Ising model on the centred rectangular lattice, with J₁, J₂, J₃, J₄ and J₅

The infinite centred rectangular lattice consists of the integer points (x, y) with x + y even, with metric R² = x² + 2y². Each site has a spin σ = ±1, and H = Σ J σᵢσⱼ, counting each pair once, with couplings labelled by symmetry class.

class | R² | example | pairs per site
1 | 3 | (0,0) to (1,1) | 2
2 | 4 | (0,0) to (2,0) | 1
3 | 8 | (0,0) to (0,2) | 1
4 | 11 | (0,0) to (3,1) | 2
5 | 12 | (0,0) to (2,2) | 2

Bound the ground-state energy per site, E₀, for (J₁, J₂, J₃, J₄, J₅) = (4, −1, 1, −1, 1), (−2, 2, 2, −2, 1), (3, 2, 1, −1, 1), (3, 1, 2, 1, 1), (−3, 3, 1, 1, 1), (−5, 3, 2, −1, 2), (−3, 3, −2, 3, 2) and (3, −2, 1, −1, 2).

With spatial averages C = ⟨σᵢσⱼ⟩, the energy per site is E = 2J₁C₁ + J₂C₂ + J₃C₃ + 2J₄C₄ + 2J₅C₅. An inequality that holds in every state of a small cluster can be averaged over all the cluster's symmetry images. That makes it a linear constraint on these moments in any configuration, periodic or not. Below, a, b, c, … are the values on a cluster's sites, in order, and brackets give the classes of their pairs. Each step adds a constraint that the last optimum violates, and minimizes E again. The steps were picked from a wider search, with the final certificate known.

For (4, −1, 1, −1, 1), E = 8C₁ − C₂ + C₃ − 2C₄ + 2C₅. Term by term, E ≥ −14 at the moments (C₁, C₂, C₃, C₄, C₅) = (−1, 1, −1, 1, −1).
On the straight row a (0,0), b (1,1), c (2,2) [ab, bc in class 1; ac in 5], ⟨(a+b+c)²⟩ = 3 + 4C₁ + 2C₅ ≥ 1, as the sum is odd, so L₁ = 1 + 2C₁ + C₅ ≥ 0. It was −2 at the last optimum; now linear programming gives E ≥ −10 at (−1, 1, −1, 1, 1).
On the triangle a (0,0), b (3,1), c (0,2) [ac in 3; ab, bc in 4], (a−b+c)² ≥ 1 gives L₂ = 1 + C₃ − 2C₄ ≥ 0. It was −2; now E ≥ −8 at (−1, 1, −1, 0, 1).
On (−2,0), (0,0), (1,1) [bc in 1; ab in 2; ac in 4], (b+c−a)² ≥ 1 gives L₃ = 1 + C₁ − C₂ − C₄ ≥ 0. It was −1; now E ≥ −7 at (−1, 0, −1, 0, 1).
On (0,0), (1,1), (0,2) [ab, bc in 1; ac in 3], (a+b+c)² ≥ 1 gives L₄ = 1 + 2C₁ + C₃ ≥ 0. It was −2; now E ≥ −6 at (−1, −1, 1, 1, 1).
On (0,0), (2,0), (1,1) [ac, bc in 1; ab in 2], (a+b+c)² ≥ 1 gives L₅ = 1 + 2C₁ + C₂ ≥ 0. It was −2; now E ≥ −5 at (−1/2, 0, 0, 1/2, 0).
The certificate is E + 5 = 2L₁ + (1/4)L₂ + (3/2)L₃ + (3/4)L₄ + (1/2)L₅, in which no term is negative. From above, a search of periodic cells suggests σ = −1 only where 3x − y ≡ 0, 2 mod 8 (4-site cell). Per cell 6 of 8, 2 of 4, 2 of 4, 2 of 8 and 4 of 8 pairs are antiparallel, which matches the optimum, so E₀ = −5.
Relative to the ordering energy (a uniformly random configuration’s energy minus this one’s), 5, the gap went 180%, 100%, 60%, 40%, 20%, 0, and dropping one constraint reopens it to 60% (L₁), 6.7% (L₂), 60% (L₃), 20% (L₄) or 20% (L₅). For general couplings the multipliers are 2J₅ on L₁, (J₂ + J₃ + 2J₅ − J₁ − 3J₄)/4 on L₂, (J₁ − J₂ − J₃ − J₄ − 2J₅)/2 on L₃, (J₁ − J₂ + 3J₃ + 3J₄ − 2J₅)/4 on L₄ and (J₁ + J₂ − J₃ − J₄ − 2J₅)/2 on L₅. Varying J₅ alone, the proof holds for 1/2 ≤ J₅ ≤ 3/2. Below 1/2 the structure is beaten by σ = −1 only where x ≡ 0 mod 2 (2-site cell), with moments (−1, 1, 1, −1, 1). Above 3/2 it is beaten by σ = −1 only where y ≡ 0, 1 mod 4 (4-site cell), with moments (0, 1, −1, 0, −1).

For (−2, 2, 2, −2, 1), E = −4C₁ + 2C₂ + 2C₃ − 4C₄ + 2C₅. With L₁ to L₅, E ≥ −10 at (1, −1, −1, 0, −1).
On (1,−1), (0,0), (3,1) [ab in 1; bc in 4; ac in 5], (a−b+c)² ≥ 1 gives L₆ = 1 − C₁ − C₄ + C₅ ≥ 0. It was −1; now E ≥ −8 at (1, −1, −1, 0, 0).
On the sites of L₅, (a+b−c)² ≥ 1 gives L₇ = 1 − 2C₁ + C₂ ≥ 0. It was −2; now E ≥ −6 at (0, −1, −1, 0, −1).
On (0,0), (2,0), (0,2) [ab in 2; ac in 3; bc in 5], (a+b+c)² ≥ 1 gives L₈ = 1 + C₂ + C₃ + C₅ ≥ 0. It was −2; now E ≥ −14/3 at (2/3, 1/3, −1, 0, −1/3).
On a (0,0), b (2,0), c (1,1), d (3,1), e (0,2) [ac, bc, bd, ce in 1; ab, cd in 2; ae in 3; ad, de in 4; be in 5], ⟨(a+b−c−d+e)²⟩ = 5 − 8C₁ + 4C₂ + 2C₃ − 4C₄ + 2C₅ ≥ 1, so L₉ = 2 − 4C₁ + 2C₂ + C₃ − 2C₄ + C₅ ≥ 0. It was −4/3; now E ≥ −18/5 at (2/5, 3/5, −1, 0, −3/5).
On a (0,0), b (2,0), c (−1,1), d (0,2), e (2,2) [ac, cd in 1; ab, de in 2; ad, be in 3; bc, ce in 4; ae, bd in 5], ⟨(a+b−c+d+e)²⟩ = 5 − 4C₁ + 4C₂ + 4C₃ − 4C₄ + 4C₅ ≥ 1, so L₁₀ = 1 − C₁ + C₂ + C₃ − C₄ + C₅ ≥ 0. It was −2/5; now E ≥ −10/3 at (2/3, 1, −1, 0, −1/3).
The certificate is E + 10/3 = (2/3)L₂ + (2/3)L₆ + (2/3)L₉ + (2/3)L₁₀. Take σ = −1 only at (1,−1), (0,0), (2,0), (3,1), (0,4), (1,5), with periods (4,0), (2,6) (12-site cell). Per cell 8 of 24, 4 of 12, 8 of 12, 8 of 24 and 16 of 24 pairs are antiparallel, and the moments are (1/3, 1/3, −1/3, 1/3, −1/3), so E₀ = −10/3.
Relative to the ordering energy, 10/3, the gap went 200%, 140%, 80%, 40%, 8.0%, 0, and dropping one constraint reopens it to 20% (L₂), 20% (L₆), 20% (L₉) or 8.0% (L₁₀). The simpler choice of σ = −1 only where x + 3y ≡ 0, 2, 6, 12 mod 16 (8-site cell) has moments (−1/4, −1/2, 1/2, 3/4, −1/2), so the certificate's nonzero term is L₉ = 1/2, and it lies (2/3)·(1/2) = 1/3 above the lower bound.

For (3, 2, 1, −1, 1), E = 6C₁ + 2C₂ + C₃ − 2C₄ + 2C₅. With L₁ to L₁₀, E ≥ −9/2 at (−1/4, −1/2, 1/2, 3/4, −1/2).
The certificate is E + 9/2 = (3/2)L₁ + (3/4)L₂ + (7/4)L₅ + (1/4)L₆ + (1/4)L₁₀. Take σ = −1 only where x + 3y ≡ 0, 2, 6, 12 mod 16 (8-site cell). Per cell 10 of 16, 6 of 8, 2 of 8, 2 of 16 and 12 of 16 pairs are antiparallel, which matches the optimum, so E₀ = −9/2.
Relative to the ordering energy, 9/2, dropping one constraint reopens the gap to 33% (L₁), 11% (L₂), 56% (L₅), 2.2% (L₆) or 2.2% (L₁₀). As C₅ = −1/2 + (1/2)L₁ − (1/4)L₂ − (1/4)L₅ + (1/4)L₆ + (1/4)L₁₀, any configuration within ε of E₀ has −1/2 − (1/3)ε ≤ C₅ ≤ −1/2 + ε.

For (3, 1, 2, 1, 1), E = 6C₁ + C₂ + 2C₃ + 2C₄ + 2C₅. With L₁ to L₁₀, E ≥ −17/3 at (−1/3, −1/3, −1/3, −1, −1/3).
On the sites of L₆, (a+b+c)² ≥ 1 gives L₁₁ = 1 + C₁ + C₄ + C₅ ≥ 0. It was −2/3; now E ≥ −23/5 at (−1/5, −3/5, −3/5, −1, 1/5).
On the sites of L₃, (a+b+c)² ≥ 1 gives L₁₂ = 1 + C₁ + C₂ + C₄ ≥ 0. It was −4/5; now E ≥ −13/3 at (−1/3, −1/3, −1/3, −1/3, −1/3).
On the sites of L₉, ⟨(a+b+c+d+e)²⟩ = 5 + 8C₁ + 4C₂ + 2C₃ + 4C₄ + 2C₅ ≥ 1, so L₁₃ = 2 + 4C₁ + 2C₂ + C₃ + 2C₄ + C₅ ≥ 0. It was −4/3; now E ≥ −19/5 at (−1/5, 1/5, −3/5, −1/5, −3/5).
On the sites of L₁₀, ⟨(a+b+c+d+e)²⟩ = 5 + 4C₁ + 4C₂ + 4C₃ + 4C₄ + 4C₅ ≥ 1, so L₁₄ = 1 + C₁ + C₂ + C₃ + C₄ + C₅ ≥ 0. It was −2/5; now E ≥ −11/3 at (−1/3, 1/3, −1/3, −1/3, −1/3).
The certificate is E + 11/3 = (1/3)L₁ + (4/3)L₄ + L₁₁ + (1/3)L₁₃ + (1/3)L₁₄. Take σ = −1 only where 3x − y ≡ 0, 2, 6 mod 12 (6-site cell). Per cell 8 of 12, 2 of 6, 4 of 6, 8 of 12 and 8 of 12 pairs are antiparallel, which matches the optimum, so E₀ = −11/3.
Relative to the ordering energy, 11/3, the gap went 55%, 25%, 18%, 3.6%, 0, and dropping one constraint reopens it to 9.1% (L₁), 36% (L₄), 18% (L₁₁), 9.1% (L₁₃) or 3.6% (L₁₄). As C₃ = −1/3 − (1/3)L₁ + (2/3)L₄ − (1/3)L₁₃ + (2/3)L₁₄, any configuration within ε of E₀ has −1/3 − ε ≤ C₃ ≤ −1/3 + 2ε.

For (−3, 3, 1, 1, 1), E = −6C₁ + 3C₂ + C₃ + 2C₄ + 2C₅. With L₁ to L₁₄, E ≥ −8 at (1, 1, −1, −1, −1).
On the sites of L₂, (a+b+c)² ≥ 1 gives L₁₅ = 1 + C₃ + 2C₄ ≥ 0. It was −2; now E ≥ −6 at (1, 1, 1, −1, −1).
On the sites of L₁, (a−b+c)² ≥ 1 gives L₁₆ = 1 − 2C₁ + C₅ ≥ 0. It was −2; now E ≥ −5 at (1/4, −1/2, 1/2, −3/4, −1/2).
The certificate is E + 5 = (5/2)L₇ + (1/2)L₁₁ + (1/2)L₁₄ + (1/2)L₁₅ + L₁₆. Take σ = −1 only where 3x − y ≡ 0, 2, 4, 6 mod 16 (8-site cell). Per cell 6 of 16, 6 of 8, 2 of 8, 14 of 16 and 12 of 16 pairs are antiparallel, which matches the optimum, so E₀ = −5.
Relative to the ordering energy, 5, the gap went 60%, 20%, 0, and dropping one constraint reopens it to 60% (L₇), 4.0% (L₁₄), 12% (L₁₅) or 20% (L₁₆). Dropping just L₁₁ costs nothing. For general couplings the multipliers are (3J₂ + 3J₄ − J₁ − 3J₃ − 2J₅)/4 on L₇, (J₁ + J₂ − 5J₃ + 5J₄ + 2J₅)/4 on L₁₁, (J₁ + J₂ + 3J₃ − 3J₄ + 2J₅)/4 on L₁₄, (J₃ + 3J₄ − J₁ − J₂ − 2J₅)/4 on L₁₅ and (J₃ + 2J₅ − J₁ − J₂ − J₄)/2 on L₁₆. Varying J₂ alone, the proof holds for 1 ≤ J₂ ≤ 5. Below 1 the structure is beaten by σ = −1 only where x − y ≡ 0, 2 mod 8 (4-site cell), with moments (1/2, 0, 0, −1/2, 0). Above 5 it is beaten by σ = −1 only where x ≡ 0, 1 mod 4 (4-site cell), with moments (0, −1, 1, 0, −1).

For (−5, 3, 2, −1, 2), E = −10C₁ + 3C₂ + 2C₃ − 2C₄ + 4C₅. With L₁ to L₁₆, E ≥ −17/3 at (1/3, −1/3, −1/3, −1/3, −1/3).
On a (0,0), b (2,0), c (1,1), d (0,2), e (2,2) [ac, bc, cd, ce in 1; ab, de in 2; ad, be in 3; ae, bd in 5], ⟨(a+b−c+d+e)²⟩ = 5 − 8C₁ + 4C₂ + 4C₃ + 4C₅ ≥ 1, so L₁₇ = 1 − 2C₁ + C₂ + C₃ + C₅ ≥ 0. It was −2/3; now E ≥ −5 at (1, 1, −1, 0, 1).
The certificate is E + 5 = L₉ + 2L₁₆ + L₁₇. Take σ = −1 only where x ≡ 0, 1 mod 4 (4-site cell). Per cell 4 of 8, 4 of 4, 0 of 4, 4 of 8 and 8 of 8 pairs are antiparallel, and the moments are (0, −1, 1, 0, −1), so E₀ = −5.
Relative to the ordering energy, 5, the gap went 13%, 0, and dropping one constraint reopens it to 20% (L₉), 40% (L₁₆) or 13% (L₁₇). The simpler choice of σ = +1 everywhere has moments (1, 1, 1, 1, 1), so the certificate's nonzero term is L₁₇ = 2, and it lies 2 above the lower bound.

For (−3, 3, −2, 3, 2), E = −6C₁ + 3C₂ − 2C₃ + 6C₄ + 4C₅. With L₁ to L₁₇, E ≥ −37/3 at (1/3, −1/3, 1, −1, −1/3).
The certificate is E + 37/3 = 3L₇ + (8/3)L₁₁ + (4/3)L₁₆ + 2(1 − C₃) + (10/3)(1 + C₄). Take σ = −1 only where x ≡ 0, 1, 2 mod 6 (6-site cell). Per cell 4 of 12, 4 of 6, 0 of 6, 12 of 12 and 8 of 12 pairs are antiparallel, which matches the optimum, so E₀ = −37/3.
Relative to the ordering energy, 37/3, dropping one constraint reopens the gap to 5.4% (L₇) or 22% (L₁₆). Dropping just L₁₁ costs nothing. For general couplings the multipliers are J₂ on L₇, (2J₁ + 2J₂ + 4J₅)/3 on L₁₁, (2J₅ − 2J₁ − 2J₂)/3 on L₁₆, −J₃ on (1 − C₃) and (6J₄ − 2J₁ − 2J₂ − 4J₅)/3 on (1 + C₄). Varying J₄ alone, the proof holds for J₄ ≥ 4/3. Below 4/3 the structure is beaten by σ = −1 only where x ≡ 0, 1 mod 4 (4-site cell), with moments (0, −1, 1, 0, −1).

For (3, −2, 1, −1, 2), E = 6C₁ − 2C₂ + C₃ − 2C₄ + 4C₅. With L₁ to L₁₇, E ≥ −7 at (0, 1, −1, 0, −1).
The certificate is E + 7 = 3L₁ + L₂ + 2(1 − C₂) + (1 + C₅). Take σ = −1 only where y ≡ 0, 1 mod 4 (4-site cell). Per cell 4 of 8, 0 of 4, 4 of 4, 4 of 8 and 8 of 8 pairs are antiparallel, which matches the optimum, so E₀ = −7.
Relative to the ordering energy, 7, dropping one constraint reopens the gap to 14% (L₁). Dropping just L₂ costs nothing. The simpler choice of σ = −1 only where x ≡ 0 mod 3 (3-site cell) has moments (−1/3, −1/3, 1, 1, −1/3), so the certificate's nonzero terms are 1 − C₂ = 4/3 and 1 + C₅ = 2/3, and it lies 2·(4/3) + 2/3 = 10/3 above the lower bound.

The searches whose results were kept took 0.03 s, with candidate clusters and inequalities already listed.